Barta and Temple with polynomials for a linear-plus-quadratic potential in a ball

(a) A particle in the unit ball, with ψ = 0 on the boundary, has H = −∇² + V with V = 2r + 4r² (ħ²/2m = 1). E₀ is its lowest energy with angular momentum ℓ = 2. Enclose E₀.
(b) As in (a), with V = 20r + 4r².

Bounds are rounded outwards (lower ones down, upper ones up), the second level without V is rounded down, and energy variances are rounded up. Gaps and percentages come from the rounded numbers as printed.

(a) Writing ψ = r²Yf(r), with Y a spherical harmonic, makes f a radial function in 7 dimensions, with ∇²f = f″ + 6f′/r and weight r⁶.

If f > 0 inside, Barta's inequality gives E₀ ≥ inf U, where U = Hf/f.

For f = (1 − r)(1 − 3r/4) = 1 − 7r/4 + 3r²/4, Hf = 21/(2r) − 21/2 + 2r + r²/2 − 11r³/2 + 3r⁴, and
  r(4 − 3r)(U − 137/4) = 42 − 137r + 443r²/4 + 10r³ − 12r⁴ = (r − 1/2)²[(1 − r)(14 + 12r) + 7] + (363/4)(r − 7/11)² ≥ 0
so E₀ ≥ 137/4 = 34.25.

Without V the second level of this sector is j² > 82, with j the second zero of the Bessel function of order 5/2. As
  V = 2r + 4r² ≥ 0
H's second level is E₁ ≥ 82 = ρ. If E₁ ≥ ρ, then (H − E₀)(H − ρ) ≥ 0, so a state of mean energy η < ρ and variance σ² gives Temple's bounds η − σ²/(ρ − η) ≤ E₀ ≤ η.

For f = 1 − 4r/3 + r³/3, (H − 36)f = 8/r − 36 + 42r + 4r²/3 − 52r³/3 + 2r⁴/3 + 4r⁵/3. Averaging over the normalized measure, ⟨rⁿ⟩ = 7/(n + 7). Then
  ‖f‖² = ⟨1 − 8r/3 + 16r²/9 + 2r³/3 − 8r⁴/9 + r⁶/9⟩ = 1 − 7/3 + 112/81 + 7/15 − 56/99 + 7/117 = 592/57915
  (f, (H − 36)f) = ⟨8/r − 140/3 + 90r − 52r² − 280r³/9 + 340r⁴/9 + 8r⁵/9 − 68r⁶/9 + 2r⁷/9 + 4r⁸/9⟩ = 28/3 − 140/3 + 315/4 − 364/9 − 196/9 + 2380/99 + 14/27 − 476/117 + 1/9 + 28/135 = 271/77220
  ‖(H − 36)f‖² = ⟨64/r² − 576/r + 1968 − 9008r/3 + 4172r²/3 + 4112r³/3 − 13328r⁴/9 − 776r⁵/9 + 3728r⁶/9 − 176r⁷/9 − 412r⁸/9 + 16r⁹/9 + 16r¹⁰/9⟩ = 448/5 − 672 + 1968 − 7882/3 + 29204/27 + 14392/15 − 93296/99 − 1358/27 + 26096/117 − 88/9 − 2884/135 + 7/9 + 112/153 = 6211/65637
so η = 36 + (271/77220)/(592/57915) = 86061/2368 and σ² = (6211/65637)/(592/57915) − (813/2368)² < 9.14. Thus E₀ ≥ 86061/2368 − 9.14/(82 − 86061/2368) > 36.143.

So 36.143 ≤ E₀ ≤ 36.344, a gap of 0.61% of the kinetic energy (33.2). Numerically (uncertified) E₀ ≈ 36.2483. On the same scale the lower bounds 34.250 and 36.143 miss it by 6.0% and 0.32%, and the upper by 0.29%.

(b) For f = (1 − r)(1 − 3r/4) = 1 − 7r/4 + 3r²/4, Hf = 21/(2r) − 21/2 + 20r − 31r² + 8r³ + 3r⁴, and
  r(4 − 3r)(U − 89/2) = 42 − 178r + 427r²/2 − 44r³ − 12r⁴ = (r − 1/2)²[(1 − r)(68 + 12r) + 68] + (49/2)(r − 4/7)² ≥ 0
so E₀ ≥ 89/2 = 44.5.

For f = (1 − r)(1 − 7r/6 + r²/3) = 1 − 13r/6 + 3r²/2 − r³/3, Hf = 13/r − 21 + 28r − 118r²/3 + 64r³/3 − 2r⁴/3 − 4r⁵/3, and
  r(2 − r)(3 − 2r)(U − 137/3) = 78 − 322r + 1319r²/3 − 622r³/3 + 12r⁴ + 8r⁵ = (r − 5/8)²[8r(r + 11/8)² + (1587/8 − 2377r/12)] + 4(r − 1/3)² + 301/4608 + 53r/512 ≥ 0
so E₀ ≥ 137/3 > 45.66.

As
  V = 20r + 4r² ≥ 0
H's second level is E₁ ≥ 82 = ρ.

For f = 1 − 3r/2 + r²/4 + r³/4, (H − 48)f = 9/r − 103/2 + 86r − 38r² − 13r³ + 6r⁴ + r⁵. Averaging over the normalized measure, ⟨rⁿ⟩ = 7/(n + 7). Then
  ‖f‖² = ⟨1 − 3r + 11r²/4 − r³/4 − 11r⁴/16 + r⁵/8 + r⁶/16⟩ = 1 − 21/8 + 77/36 − 7/40 − 7/16 + 7/96 + 7/208 = 149/18720
  (f, (H − 48)f) = ⟨9/r − 65 + 331r/2 − 1421r²/8 + 421r³/8 + 75r⁴/2 − 83r⁵/4 − 13r⁶/4 + 7r⁷/4 + r⁸/4⟩ = 21/2 − 65 + 2317/16 − 9947/72 + 2947/80 + 525/22 − 581/48 − 7/4 + 7/8 + 7/60 = −13/7920
  ‖(H − 48)f‖² = ⟨81/r² − 927/r + 16801/4 − 9542r + 11076r² − 5089r³ − 1392r⁴ + 1917r⁵ − 115r⁶ − 232r⁷ + 10r⁸ + 12r⁹ + r¹⁰⟩ = 567/5 − 2163/2 + 16801/4 − 33397/4 + 25844/3 − 35623/10 − 9744/11 + 4473/4 − 805/13 − 116 + 14/3 + 21/4 + 7/17 = 7573/72930
so η = 48 + (−13/7920)/(149/18720) = 78334/1639 and σ² = (7573/72930)/(149/18720) − (338/1639)² < 13.1. Thus E₀ ≥ 78334/1639 − 13.1/(82 − 78334/1639) > 47.41.

So 47.41 ≤ E₀ ≤ 47.80, a gap of 1.2% of the kinetic energy (33.5). Numerically (uncertified) E₀ ≈ 47.675. On the same scale the lower bounds 44.50, 45.66 and 47.41 miss it by 9.5%, 6.0% and 0.79%, and the upper by 0.37%.